Blume–Emery–Griffiths model on the spinel cation lattice, with J₁, J₂, J₃, K₁ and D

The infinite spinel cation lattice has sites (1,1,−3), (3,−1,−1) of type A and (0,0,0), (2,2,0), (2,0,2), (0,2,2) of type B, repeated with periods (4,4,0), (4,0,4) and (0,4,4), with metric R² = x² + y² + z². Each site has a spin S = 0 or ±1, and H = Σ J SᵢSⱼ + Σ K Sᵢ²Sⱼ² + Σ D Sᵢ², counting each pair once, with couplings labelled by symmetry class.

class | R² | example | pairs per site
1 | 8 | (0,0,0) to (2,2,0), B–B | 2
2 | 11 | (−3,1,1) to (0,0,0), A–B | 4
3 | 12 | (−1,3,−1) to (−3,1,1), A–A | 2/3

Bound the ground-state energy per site, E₀, for (J₁, J₂, J₃, K₁, D) = (3, 1, 3, 3, 1), (3, −2, −2, −1, −1), (−4, −3, −2, −1, 1) and (5, 3, −4, −4, −2).

With spatial averages Q = ⟨S²⟩, C = ⟨SᵢSⱼ⟩ and X = ⟨Sᵢ²Sⱼ²⟩, the energy per site is E = 2J₁C₁ + 4J₂C₂ + (2/3)J₃C₃ + 2K₁X₁ + (1/3)DQ_A + (2/3)DQ_B. An inequality that holds in every state of a small cluster can be averaged over all the cluster's symmetry images. That makes it a linear constraint on these moments in any configuration, periodic or not. Below, a, b, c, … are the values on a cluster's sites, in order, and brackets give the classes of their pairs. Each step adds a constraint that the last optimum violates, and minimizes E again. The steps were picked from a wider search, with the final certificate known.

For (3, 1, 3, 3, 1), E = (1/3)Q_A + (2/3)Q_B + 6C₁ + 4C₂ + 2C₃ + 6X₁. Term by term, E ≥ −12 at the moments (Q_A, Q_B, C₁, C₂, C₃, X₁) = (0, 0, −1, −1, −1, 0).
On the pair a (0,0,0), b (2,2,0) [types BB; in class 1], ab + a²b² ≥ 0 in all 3² states, so L₁ = C₁ + X₁ ≥ 0. It was −1 at the last optimum; now linear programming gives E ≥ −6 at (0, 0, −1, −1, −1, 1).
On (0,0,0), (−3,1,1) [types BA; in class 2], a² + ab ≥ 0 in all 3² states, so L₂ = Q_B + C₂ ≥ 0. It was −1; now E ≥ −16/3 at (0, 1, −1, −1, −1, 1).
On (−1,3,−1), (−3,1,1) [types AA; in class 3], a² + b² + 2ab ≥ 0 in all 3² states, so L₃ = Q_A + C₃ ≥ 0. It was −1; now E ≥ −5 at (1, 1, −1, −1, −1, 1).
On the triangle a (−1,3,−1), b (0,0,0), c (−3,1,1) [types ABA; ab, bc in class 2; ac in 3], ab + ac + bc ≥ −1 in all 3³ states, so L₄ = 1 + 2C₂ + C₃ ≥ 0. It was −2; now E ≥ −5/3 at (0, 1/2, −1, −1/2, 0, 1).
The certificate is E + 5/3 = 6L₁ + (2/3)L₂ + (1/3)L₃ + (5/3)L₄, in which no term is negative. From above, a search of periodic cells suggests S = −1 where x ≡ 3 mod 4; S = +1 for 1; otherwise S = 0 (6-site cell). Per cell SᵢSⱼ sums to 0 over 12, 0 over 24 and −4 over 4 pairs, and the moments are (1, 0, 0, 0, −1, 0), so E₀ = −5/3.
Relative to the ordering energy (a uniformly random configuration’s energy minus this one’s), 10/3 + 5/3 = 5, the gap went 207%, 87%, 73%, 67%, 0, and dropping one constraint reopens it to 120% (L₁), 6.7% (L₂), 6.7% (L₃) or 67% (L₄).

For (3, −2, −2, −1, −1), E = −(1/3)Q_A − (2/3)Q_B + 6C₁ − 8C₂ − (4/3)C₃ − 2X₁. With L₁ to L₄, E ≥ −55/3 at (1, 1, −1, 1, 1, 1).
On (0,0,0), (−3,1,1), (0,2,2) [types BAB; ac in 1; ab, bc in 2], a² + c² − ab + ac − bc − a²c² ≥ 0 in all 3³ states, so L₅ = 2Q_B + C₁ − 2C₂ − X₁ ≥ 0. It was −2; now E ≥ −31/3 at (1, 1, −1, 0, 1, 1).
On (0,0,0), (2,2,0), (2,0,2) [types BBB; all pairs in class 1], 2a² + 2b² + 2c² + 3ab + 3ac + 3bc − a²b² − a²c² − b²c² ≥ 0 in all 3³ states, so L₆ = 2Q_B + 3C₁ − X₁ ≥ 0. It was −2, but (1, 1, −1/2, 1/2, 1, 1/2) still reaches −31/3.
On the sites of L₁, −a² − b² + a²b² ≥ −1 in all 3² states, so L₇ = 1 − 2Q_B + X₁ ≥ 0. It was −1/2; now E ≥ −9 at (1, 1, −1/3, 1/3, 1, 1).
On a (−1,3,−1), b (0,0,0), c (2,2,0), d (−3,1,1), e (2,0,2), f (0,2,2) [types ABBABB], add these lines, whose means follow the arrows:
  2(b² + c² + e² + f²) → 8Q_B
  2(bc + be + bf + ce + cf + ef) → 12C₁
  −2(bd + df) − 4ac → −8C₂
  −4ad → −4C₃
  −(b²c² + b²e² + c²f² + e²f²) → −4X₁
  2cd − 2de → 0, in a further class 5, with R² = 27
Over 3⁶ states the least sum is −4, so L₈ = 1 + 2Q_B + 3C₁ − 2C₂ − C₃ − X₁ ≥ 0. It was −2/3; now E ≥ −25/3 at (1, 1, 0, 1/2, 1, 1).
The certificate is E + 25/3 = 3L₅ + 2L₇ + L₈ + (1/3)(1 − Q_A) + (14/3)(1 − Q_B) + (1/3)(1 − C₃). Take S = −1 where x − y + z ≡ 4 mod 8; otherwise S = +1 (6-site cell). Per cell SᵢSⱼ sums to 0 over 12, 12 over 24 and 4 over 4 pairs, which matches the optimum, so E₀ = −25/3.
Relative to the ordering energy, −14/9 + 25/3 = 61/9, the gap went 148%, 30%, 30%, 9.8%, 0, and dropping one constraint reopens it to 49% (L₅), 30% (L₇) or 9.8% (L₈). For general couplings the multipliers are −J₁ − 3J₂ on L₅, 2K₁ − 2J₂ on L₇, J₁ + J₂ on L₈, −D/3 on (1 − Q_A), (−12K₁ − 2D)/3 on (1 − Q_B) and (−3J₁ − 3J₂ − 2J₃)/3 on (1 − C₃). Varying J₂ alone, the proof holds for −3 ≤ J₂ ≤ −5/3. Below −3 the structure is beaten by S = +1 everywhere, with moments (1, 1, 1, 1, 1, 1).

For (−4, −3, −2, −1, 1), E = (1/3)Q_A + (2/3)Q_B − 8C₁ − 12C₂ − (4/3)C₃ − 2X₁. With L₁ to L₈, E ≥ −68/3 at (0, 1, 1, 1, 1, 1).
On the sites of L₃, the integer N = b−a has ⟨N⟩ = 0 and ⟨N²⟩ = 2Q_A − 2C₃, so N(N−1) ≥ 0 gives L₉ = Q_A − C₃ ≥ 0. It was −1; now E ≥ −67/3 at (1, 1, 1, 1, 1, 1).
The certificate is E + 67/3 = (1/3)L₅ + (1/3)L₉ + (25/3)(1 − C₁) + (34/3)(1 − C₂) + (1 − C₃) + (5/3)(1 − X₁). Take S = +1 everywhere. Per cell SᵢSⱼ sums to 12 over 12, 24 over 24 and 4 over 4 pairs, which matches the optimum, so E₀ = −67/3.
Relative to the ordering energy, −2/9 + 67/3 = 199/9, the gap went 1.5%, 0, and dropping one constraint reopens it to 3.0% (L₅) or 1.5% (L₉). As Q_A = 1 + L₉ − (1 − C₃), and Q_A ≤ 1 always, any configuration within ε of E₀ has 1 − ε ≤ Q_A ≤ 1.

For (5, 3, −4, −4, −2), E = −(2/3)Q_A − (4/3)Q_B + 10C₁ + 12C₂ − (8/3)C₃ − 8X₁. With L₁ to L₉, E ≥ −28 at (1, 1, −1/3, −1, 1, 1).
On the sites of L₅, a² + c² + ab + ac + bc − a²c² ≥ 0 in all 3³ states, so L₁₀ = 2Q_B + C₁ + 2C₂ − X₁ ≥ 0. It was −4/3; now E ≥ −20 at (1, 1, −1/3, −1/3, 1, 1).
On the sites of L₈, add:
  2(b² + c² + e² + f²) → 8Q_B
  2(bc + be + bf + ce + cf + ef) → 12C₁
  4ac + 2(bd + df) → 8C₂
  −4ad → −4C₃
  −(b²c² + b²e² + c²f² + e²f²) → −4X₁
  2de − 2cd → 0, in class 5
Over 3⁶ states the least sum is −4, so L₁₁ = 1 + 2Q_B + 3C₁ + 2C₂ − C₃ − X₁ ≥ 0. It was −2/3; now E ≥ −56/3 at (1, 1, 0, −1/2, 1, 1).
The certificate is E + 56/3 = 4L₁₀ + 2L₁₁ + (2/3)(1 − Q_A) + (40/3)(1 − Q_B) + (2/3)(1 − C₃) + 2(1 − X₁). Take S = −1 where x − y + z ≡ 3, 4, 5 mod 8; otherwise S = +1 (6-site cell). Per cell SᵢSⱼ sums to 0 over 12, −12 over 24 and 4 over 4 pairs, which matches the optimum, so E₀ = −56/3.
Relative to the ordering energy, −44/9 + 56/3 = 124/9, the gap went 68%, 9.7%, 0, and dropping one constraint reopens it to 19% (L₁₀) or 9.7% (L₁₁). As C₂ = −1/2 + (3/4)L₁₀ − (1/4)L₁₁ + (1 − Q_B) + (1/4)(1 − C₃) − (1/2)(1 − X₁), any configuration within ε of E₀ has −1/2 − (1/4)ε ≤ C₂ ≤ −1/2 + (3/8)ε.

The searches whose results were kept took 0.6 s.